Twelve strictly correlated electrons in a harmonic dot

In the continuous plane, twelve electrons have the angle-averaged density ρ of oscillator orbitals of unit length. By radial nodes and angular momentum, the occupations are 2 in (0, 0), 4 in (0, 1), 2 in (1, 0) and 4 in (0, 2). Pairs at distance d repel with w = 1/d − 1/√(d² + 4). V is the least mean repulsion of any plan, a joint distribution of the 12 positions with density ρ.

Bounds on V are rounded outwards (lower ones down, upper ones up), and percentages come from the printed numbers unless stated otherwise.

A first bound uses only ∫r²ρ = 2·1 + 4·2 + 2·3 + 4·3 = 28. As Σ_{i<j} d² = 12Σ|r_i|² − |Σr_i|², the mean d² of the 66 pairs is at most (2/11)·28 ≈ 5.09, and since w is falling and convex in d², V is at least 66 times w at that d²: V ≥ 7.3.

Upper bounds. The mean number N(r) within r is 1, 2, … at r = 0.529, 0.777, 0.971, 1.13, 1.28, 1.41, 1.54, 1.67, 1.82, 2.00, 2.24. Cut ρ into 2400 thin annuli of equal weight, deal them into 200 equally likely configurations, optimize each one's angles and rotate it at random. Placing electrons at N(r) = t, 1 + t, 2 + t, … for 0 < t < 1 gives V ≤ 14.260, the zigzag t, 2 − t, 2 + t, 4 − t, 4 + t, … gives 14.182, and annealing the deal gives 14.156 (12 s).

Lower bounds. Suppose w ≥ g = u(r) + u(r′) + Σ_{l≤L} K_l(r, r′) cos lθ at all radii and mutual angles θ, where each kernel K_l is positive semidefinite. Summed over all pairs and self-pairs, its term is a sum of squared multipole moments, which average at least those of ρ (zero for l > 0). So V ≥ 11∫ρu + ½∬ρρK₀ − ½Σ∫ρK_l(r, r). A semidefinite program finds g in 20 radial splines, and interval arithmetic checks it everywhere, lowering it slightly where needed. Gaps to the best plan are relative to its repulsion:
L | unknowns | V ≥ | gap | time | g at r = r′ = 1.4
0 | 210 | 6.390 | 55% | 7 s | 0.0665
1 | 420 | 10.563 | 25% | 12 s | 0.1476 + 0.1297 cos θ
2 | 630 | 12.636 | 11% | 8 s | 0.2176 + 0.2369 cos θ + 0.0858 cos 2θ
3 | 840 | 13.592 | 4.0% | 6 s | 0.2710 + 0.3220 cos θ + 0.1508 cos 2θ + 0.0529 cos 3θ
4 | 1050 | 13.971 | 1.3% | 10 s | 0.3083 + 0.3810 cos θ + 0.1988 cos 2θ + 0.0886 cos 3θ + 0.0289 cos 4θ
6 | 1470 | 14.121 | 0.25% | 18 s | 0.3418 + 0.4346 cos θ + 0.2435 cos 2θ + 0.1241 cos 3θ + 0.0557 cos 4θ + 0.0201 cos 5θ + 0.0043 cos 6θ
8 | 1890 | no gain | 0.25% | 23 s | 0.3418 + 0.4347 cos θ + 0.2436 cos 2θ + 0.1242 cos 3θ + 0.0558 cos 4θ + 0.0200 cos 5θ + 0.0043 cos 6θ + 0.0001 cos 7θ
Terms of g under 0.00005 in size are left out.

So 14.121 ≤ V ≤ 14.156. What follows is uncertified. In the best plan, multipole fluctuations account for 6% of the unrounded gap (l = 0), 7% (l = 1), 15% (l = 2), 6% (l = 3), 6% (l = 4) and 2% (l = 5). The rest is any other l, w − g on the plan's pairs, and discretization.

The bound's derivative approximates the Kantorovich potential v = δV/δρ; a trap −v would balance the repulsion. The last three columns are averages over the best plan, for an electron at r and for the count within r:
r | N(r) | ρ | v − v(2.7) | outward force | distance to nearest neighbour | count's variance
0.23 | 0.21 | 1.2 | 3.47 | 0.39 | 1.0 | 0.16
0.4 | 0.60 | 1.1 | 3.37 | 0.78 | 0.98 | 0.24
0.73 | 1.79 | 0.96 | 3.06 | 1.2 | 0.98 | 0.31
0.97 | 3.00 | 0.94 | 2.74 | 1.5 | 1.0 | 0.30
1.2 | 4.46 | 0.93 | 2.36 | 1.9 | 1.0 | 0.47
1.3 | 5.18 | 0.91 | 2.17 | 2.0 | 1.0 | 1.26
1.5 | 6.70 | 0.81 | 1.77 | 2.0 | 1.1 | 0.24
1.6 | 7.46 | 0.74 | 1.57 | 2.0 | 1.1 | 0.25
1.8 | 8.87 | 0.57 | 1.19 | 1.8 | 1.2 | 1.09
2 | 10.02 | 0.40 | 0.846 | 1.6 | 1.2 | 0.42
2.4 | 11.40 | 0.14 | 0.299 | 1.1 | 1.4 | 0.31
2.7 | 11.81 | 0.047 | 0 | 0.86 | 1.6 | 0.16

How closely the rounded series for g follow w at r = r′ = 1.4:
θ | w | L = 1 | L = 2 | L = 4 | L = 8
15° | 2.2443 | 0.2729 | 0.5207 | 0.9256 | 1.0935
30° | 0.9098 | 0.2599 | 0.4657 | 0.7232 | 0.7905
45° | 0.4925 | 0.2393 | 0.3851 | 0.4862 | 0.4915
60° | 0.3047 | 0.2125 | 0.2932 | 0.2964 | 0.2996
75° | 0.2061 | 0.1812 | 0.2046 | 0.1865 | 0.2026
90° | 0.1497 | 0.1476 | 0.1318 | 0.1384 | 0.1497
105° | 0.1156 | 0.1140 | 0.0820 | 0.1146 | 0.1148
120° | 0.0943 | 0.0828 | 0.0563 | 0.0926 | 0.0932
150° | 0.0725 | 0.0353 | 0.0553 | 0.0633 | 0.0723
180° | 0.0665 | 0.0179 | 0.0665 | 0.0664 | 0.0665

Each program's dual is a relaxed pair distribution. In any plan 12 + 2⟨Σ_{i<j} cos lθ⟩ is a mean square, but these distributions need to keep it nonnegative only for l ≤ L:
l | L = 1 | L = 2 | L = 4 | L = 8 | plan
1 | 0.7 | 0.1 | 0.2 | 0.3 | 0.3
2 | −114 | 1.7 | 0.3 | 0.4 | 0.2
3 | 43 | −103 | 3 | 0.9 | 1.0
4 | 126 | 53 | 6 | 9 | 7
5 | −35 | 22 | −62 | 2.8 | 2.6
6 | −83 | 101 | 75 | 1.2 | 2.1

Some of the plan's configurations, as radii and angles from the outermost, with their repulsion before rounding:
2.3 at 0°, 2.2 at 113°, 2.1 at 292°, 1.8 at 230°, 1.8 at 171°, 1.3 at 75°, 1.2 at 28°, 1.1 at 330°, 1.0 at 131°, 0.99 at 268°, 0.87 at 200°, 0.16 at 32°: repulsion 13.9
2.1 at 0°, 2.1 at 75°, 2.1 at 286°, 1.8 at 181°, 1.6 at 227°, 1.6 at 134°, 1.2 at 34°, 1.2 at 327°, 0.98 at 94°, 0.95 at 267°, 0.70 at 180°, 0.28 at 3°: repulsion 14.2
2.8 at 0°, 2.0 at 180°, 1.8 at 103°, 1.8 at 231°, 1.6 at 54°, 1.5 at 319°, 1.3 at 273°, 1.2 at 143°, 1.2 at 9°, 0.78 at 203°, 0.67 at 84°, 0.37 at 308°: repulsion 14.1
3.1 at 0°, 1.9 at 175°, 1.8 at 92°, 1.6 at 223°, 1.6 at 312°, 1.5 at 44°, 1.4 at 266°, 1.3 at 134°, 1.2 at 358°, 0.71 at 191°, 0.62 at 78°, 0.44 at 301°: repulsion 14.1
2.6 at 0°, 2.0 at 177°, 1.7 at 267°, 1.7 at 89°, 1.5 at 313°, 1.5 at 44°, 1.4 at 223°, 1.4 at 133°, 1.1 at 357°, 0.76 at 179°, 0.56 at 279°, 0.50 at 77°: repulsion 14.4